Where are the electrons of U⁸²⁺?

U⁸²⁺ (neon-like uranium) has 10 electrons and a fixed nucleus, with H = Σᵢ(−½∇ᵢ² − 92/rᵢ) + W (continuum, nonrelativistic, atomic units), where W sums 1/rᵢⱼ over 45 pairs. Let n count the electrons within R of the nucleus. Bound ⟨n⟩ in an exact ground state, of energy E, for R = 0.023, 0.056 and 0.09 bohr.

Bounds are rounded outwards (lower ones down, upper ones up). The gap and percentages come from the printed numbers.

The Hartree–Fock determinant 1s² 2s² 2p⁶ ¹S gives E ≤ −16136. So for any number t, a lower bound L on H + tn gives, in the ground state, t⟨n⟩ ≥ L − E ≥ L + 16136. Smearing the 10 electrons to Gaussians of width s lowers their repulsion, and their difference from a screening charge (charges q shaped like exp(−r²/a²)) has a positive Coulomb energy. Dropping that square gives Onsager's inequality W ≥ Σᵢu(rᵢ) − D, with u(r) = maxₛ[Σq erf(r/√(a² + s²))/r − 1/(√(2π)s)] and D = ΣΣqq′/√(π(a² + a′²)). That leaves independent electrons, whose lowest levels we add up. At t = 0, (q, a) = (1.4, 0.015), (3.88, 0.039), (4.69, 0.071) gives D ≤ 831.99 (the unrounded sum of self-energies near 52.1, 154, 124 and cross terms near 147, 102, 253). At a few radii, with one term for each Gaussian and the smeared electron's self-energy last, adding the terms as rounded:

r | best s | u(r) | screened charge 92 − ru
0.01 | 0.012 | 75 + 105 + 73 − 33 = 220 | 89.8
0.02 | 0.015 | 57 + 97 + 71 − 27 = 198 | 88.0
0.05 | 0.025 | 27.6 + 67.8 + 61.2 − 16.0 = 140.6 | 85.0
0.1 | 0.048 | 13.9 + 37.9 + 42.3 − 8.3 = 85.8 | 83.4
0.2 | 0.10 | 7.0 + 19.2 + 23.0 − 4.0 = 45.2 | 83.0

Lower bounds on the filled levels of −½∇² − 92/r + u are 1s² −4025.59, 2s² −933.65, 2p⁶ −919.43, so E ≥ −15435.06 − 831.99 ≥ −16268. That gap, 132 or 0.82% of the upper bound's size, gets divided by t, so t can't be small, while a large t distorts the atom.

The term tn is a barrier of radius R for t > 0, which bounds the count from below, and a well for t < 0, which bounds it from above. The screening is refitted each time. The table has the best t of a round series, and, if that gives information, a smaller and a larger one.

R | t | L | count
0.023 | 500 | −15286 | ≥ 1.70
0.023 | 1000 | −14360 | ≥ 1.77
0.023 | 2000 | −12684 | ≥ 1.72
0.023 | −500 | −17312 | ≤ 2.36
0.023 | −1000 | −18426 | ≤ 2.29
0.023 | −2000 | −20916 | ≤ 2.39
0.056 | 150 | −15406 | ≥ 4.86
0.056 | 300 | −14623 | ≥ 5.04
0.056 | 700 | −12912 | ≥ 4.60
0.056 | −150 | −17206 | ≤ 7.14
0.056 | −300 | −18212 | ≤ 6.92
0.056 | −700 | −21159 | ≤ 7.18
0.09 | 150 | −14944 | ≥ 7.94
0.09 | 300 | −13696 | ≥ 8.13
0.09 | 700 | −11185 | ≥ 7.07
0.09 | −300 | −19039 | ≤ 9.68
0.09 | −700 | −22854 | ≤ 9.60
0.09 | −1500 | −30645 | ≤ 9.68

For the barrier of height 1000 and radius 0.023, (q, a) = (1.33, 0.016), (3.85, 0.042), (4.79, 0.074) gives D ≤ 776.66 and, per electron, the lower bounds 1s² −3280.15, 2s² −880.96, 2p⁶ −876.82, so H + tn ≥ −13583.14 − 776.66 ≥ −14360. Hence ⟨n⟩ ≥ (−14360 + 16136)/1000 ≥ 1.77.

For the well of depth 1000 and radius 0.023, (q, a) = (1.61, 0.015), (3.79, 0.036), (4.58, 0.067) gives D ≤ 908.27 and, per electron, the lower bounds 1s² −4825.07, 2p⁶ −986.25, 2s² −974.92, so H + tn ≥ −17517.48 − 908.27 ≥ −18426. Hence ⟨n⟩ ≤ (−18426 + 16136)/(−1000) ≤ 2.29.

Taking the best rows, and that the count lies between 0 and 10:

R | subshells with ⟨r⟩ < R | determinant's count | certified count | enclosed charge 92 − ⟨n⟩
0.023 | 1s | 2.01 | 1.77 to 2.29 | 89.71 to 90.23
0.056 | 1s | 5.96 | 5.04 to 6.92 | 85.08 to 86.96
0.09 | 1s 2s 2p | 8.98 | 8.13 to 9.60 | 82.40 to 83.87

The intervals span 26%, 32% and 16% of the determinant's counts. On average at most 1.87 electrons lie beyond 0.09 bohr, and at least 0.40 do.